Do the charges −1, −1.1 and 1.1 bind at masses 1, 2/3 and 1/4?

In the 3D continuum (ħ = 1), three particles with masses 1, 2/3 and 1/4 and charges −1, −1.1 and 1.1 have
H = p₁²/2 + 3p₂²/4 + 2p₃² + 1.1/r₁₂ − 1.1/r₁₃ − 1.21/r₂₃.
E is the bottom of the spectrum at zero total momentum.

Final and intermediate bounds are rounded outwards (lower ones down, upper ones up), with their coefficients rounded in the safe direction. Percentages come from the printed numbers.

1. The threshold. The atom 13 has reduced mass 0.2 and energy −0.121 and the atom 23 has reduced mass 2/11 and energy −0.1331, so binding means E < −0.1331.

2. One exponential. Any state's mean energy bounds E from above. Put r₁₂ = x + y, r₁₃ = x + z, r₂₃ = y + z, with volume r₁₂r₁₃r₂₃ dx dy dz. For the weight exp(−αx − βy − γz), let Π = αβγ. In units of 1/Π³, the overlap (the integral of 1) is 2(α + β + γ)(αβ + αγ + βγ) − 4Π, and the integral of 1/r₁₂ is 2α²β² + (α + β + γ)Π. By parts, ψ = e^(−F) has ⟨p²⟩ = ⟨∇²F⟩/2. Between two exponentials with exponents a, b and a′, b′ at a particle, its p² gives (a + b)(a′ + b′) − (ab′ + a′b)(1 − cos θ), with θ the angle there, and the integral of 1 − cos θ₁ is 4α²(β + γ). Take ψ = exp(−r₁₃/2 − 13r₂₃/2).
ψ² has (α, β, γ) = (1, 13, 14), Π = 182 and overlap 2·28·209 − 4·182 = 10976. 1/r₁₂ gives 2·13² + 5096 = 5434, 1/r₁₃ gives 2·14² + 5096 = 5488 and 1/r₂₃ gives 2·182² + 5096 = 71344.
Then p₁² gives (1/2)·5488 = 2744, p₂² gives (13/2)·71344 = 463736 and p₃² gives (1/2)·5488 + (13/2)·71344 = 466480. The kinetic energy is (1/2)·2744 + (3/4)·463736 + 2·466480 = 1282134 and the net attraction is −1.1·5434 + 1.1·5488 + 1.21·71344 = 86385.64.
Multiplying the exponents by λ gives ⟨H⟩ ≤ 116.813λ² − 7.87041λ. At λ ≈ 0.03369, E ≤ −7.87041²/(4·116.813) ≤ −0.13256. That is 0.41% above −0.1331.

3. Two exponentials. Take ψ = φ + 0.8χ, with φ = exp(−8r₁₃ − 3r₂₃) and χ = exp(−r₁₂ − r₁₃ − 8r₂₃).
φ² has (α, β, γ) = (16, 6, 22), Π = 2112 and overlap 2·44·580 − 4·2112 = 42592. 1/r₁₂ gives 2·96² + 92928 = 111360, 1/r₁₃ gives 2·352² + 92928 = 340736 and 1/r₂₃ gives 2·132² + 92928 = 127776.
Then p₁² gives 8·340736 = 2725888, p₂² gives 3·127776 = 383328 and p₃² gives 8·340736 + 3·127776 = 3109216. The kinetic energy is (1/2)·2725888 + (3/4)·383328 + 2·3109216 = 7868872 and the net attraction is −1.1·111360 + 1.1·340736 + 1.21·127776 = 406922.56.
φχ has (α, β, γ) = (10, 12, 20), Π = 2400 and overlap 2·42·560 − 4·2400 = 37440. 1/r₁₂ gives 2·120² + 100800 = 129600, 1/r₁₃ gives 2·200² + 100800 = 180800 and 1/r₂₃ gives 2·240² + 100800 = 216000. The three 1 − cos θ give 12800, 17280 and 35200.
Then p₁² gives 16·37440 − 8·12800 = 496640, p₂² gives 27·37440 − 3·17280 = 959040 and p₃² gives 99·37440 − 67·35200 = 1348160. The kinetic energy is (1/2)·496640 + (3/4)·959040 + 2·1348160 = 3663920 and the net attraction is −1.1·129600 + 1.1·180800 + 1.21·216000 = 317680.
χ² has (α, β, γ) = (4, 18, 18), Π = 1296 and overlap 2·40·468 − 4·1296 = 32256. 1/r₁₂ gives 2·72² + 51840 = 62208, 1/r₁₃ gives 2·72² + 51840 = 62208 and 1/r₂₃ gives 2·324² + 51840 = 261792.
Then p₁² gives 62208 + 62208 = 124416, p₂² gives 62208 + 8·261792 = 2156544 and p₃² gives 62208 + 8·261792 = 2156544. The kinetic energy is (1/2)·124416 + (3/4)·2156544 + 2·2156544 = 5992704 and the net attraction is −1.1·62208 + 1.1·62208 + 1.21·261792 = 316768.32.
Relative to φ², the other two have the weights 1.6·(22/25)³ ≈ 1.090355 and 0.64·(44/27)³ ≈ 2.769789. The sums are about 172757.2 for the norm, 28462370 for the kinetic energy and 1630688 for the attraction.
Multiplying the exponents by λ gives ⟨H⟩ ≤ 164.754λ² − 9.43918λ. At λ ≈ 0.02865, E ≤ −9.43918²/(4·164.754) ≤ −0.13519.

Result: E ≤ −0.13519. The system is bound by at least 0.13519 − 0.1331 = 0.00209, or about 1.6% of the atom's binding energy, which step 2's state missed. A large basis gives −0.14037 (uncertified), so the proof finds about 29% of the binding.
Step 3's state has ⟨1/r₁₂⟩ ≤ 0.0705, ⟨1/r₁₃⟩ ≈ 0.118 and ⟨1/r₂₃⟩ ≈ 0.181. So it stays below −0.1331 while the coefficient of 1/r₁₂ is under 1.1 + 0.00209/0.0705 ≥ 1.129.

Second case. Three particles with masses 1, 2/3 and 1/4 and charges −1, −1 and 1.2 have
H = p₁²/2 + 3p₂²/4 + 2p₃² + 1/r₁₂ − 1.2/r₁₃ − 1.2/r₂₃.

1. The threshold. The atom 13 has reduced mass 0.2 and energy −0.144 and the atom 23 has reduced mass 2/11 and energy −36/275, so binding means E < −0.144. Far away, particle 2 feels −1/(5r), which guarantees some binding but not how much.

2. One exponential. Take ψ = exp(−r₁₂/2 − 5r₁₃ − 5r₂₃/2).
ψ² has (α, β, γ) = (11, 6, 15), Π = 990 and overlap 2·32·321 − 4·990 = 16584. 1/r₁₂ gives 2·66² + 31680 = 40392, 1/r₁₃ gives 2·165² + 31680 = 86130 and 1/r₂₃ gives 2·90² + 31680 = 47880.
Then p₁² gives (1/2)·40392 + 5·86130 = 450846, p₂² gives (1/2)·40392 + (5/2)·47880 = 139896 and p₃² gives 5·86130 + (5/2)·47880 = 550350. The kinetic energy is (1/2)·450846 + (3/4)·139896 + 2·550350 = 1431045 and the net attraction is −40392 + 1.2·86130 + 1.2·47880 = 120420.
Multiplying the exponents by λ gives ⟨H⟩ ≤ 86.2908λ² − 7.26121λ. At λ ≈ 0.04207, E ≤ −7.26121²/(4·86.2908) ≤ −0.15275. That is 6.1% below −0.144.

3. Two exponentials. Take ψ = φ + 0.8χ, with φ = exp(−3r₁₃ − 6r₂₃) and χ = exp(−r₁₂ − 6r₁₃ − r₂₃).
φ² has (α, β, γ) = (6, 12, 18), Π = 1296 and overlap 2·36·396 − 4·1296 = 23328. 1/r₁₂ gives 2·72² + 46656 = 57024, 1/r₁₃ gives 2·108² + 46656 = 69984 and 1/r₂₃ gives 2·216² + 46656 = 139968.
Then p₁² gives 3·69984 = 209952, p₂² gives 6·139968 = 839808 and p₃² gives 3·69984 + 6·139968 = 1049760. The kinetic energy is (1/2)·209952 + (3/4)·839808 + 2·1049760 = 2834352 and the net attraction is −57024 + 1.2·69984 + 1.2·139968 = 194918.4.
φχ has (α, β, γ) = (10, 8, 16), Π = 1280 and overlap 2·34·368 − 4·1280 = 19904. 1/r₁₂ gives 2·80² + 43520 = 56320, 1/r₁₃ gives 2·160² + 43520 = 94720 and 1/r₂₃ gives 2·128² + 43520 = 76288. The three 1 − cos θ give 9600, 6656 and 18432.
Then p₁² gives 21·19904 − 3·9600 = 389184, p₂² gives 12·19904 − 6·6656 = 198912 and p₃² gives 63·19904 − 39·18432 = 535104. The kinetic energy is (1/2)·389184 + (3/4)·198912 + 2·535104 = 1413984 and the net attraction is −56320 + 1.2·94720 + 1.2·76288 = 148889.6.
χ² has (α, β, γ) = (14, 4, 14), Π = 784 and overlap 2·32·308 − 4·784 = 16576. 1/r₁₂ gives 2·56² + 25088 = 31360, 1/r₁₃ gives 2·196² + 25088 = 101920 and 1/r₂₃ gives 2·56² + 25088 = 31360.
Then p₁² gives 31360 + 6·101920 = 642880, p₂² gives 31360 + 31360 = 62720 and p₃² gives 6·101920 + 31360 = 642880. The kinetic energy is (1/2)·642880 + (3/4)·62720 + 2·642880 = 1654240 and the net attraction is −31360 + 1.2·101920 + 1.2·31360 = 128576.
Relative to φ², the other two have the weights 1.6·(81/80)³ ≈ 1.6607531 and 0.64·(81/49)³ ≈ 2.8909913. The sums are about 104304.7 for the norm, 9965024 for the kinetic energy and 813899.4 for the attraction.
Multiplying the exponents by λ gives ⟨H⟩ ≤ 95.5377λ² − 7.80309λ. At λ ≈ 0.04084, E ≤ −7.80309²/(4·95.5377) ≤ −0.15933.

Result: E ≤ −0.15933. The system is bound by at least 0.15933 − 0.144 = 0.01533, or about 10.6% of the atom's binding energy. A large basis gives −0.16559 (uncertified), so the proof finds about 71% of the binding.
Step 3's state has ⟨1/r₁₂⟩ ≤ 0.0945, ⟨1/r₁₃⟩ ≈ 0.204 and ⟨1/r₂₃⟩ ≈ 0.140. So it stays below −0.144 while the coefficient of 1/r₁₂ is under 1 + 0.01533/0.0945 ≥ 1.16.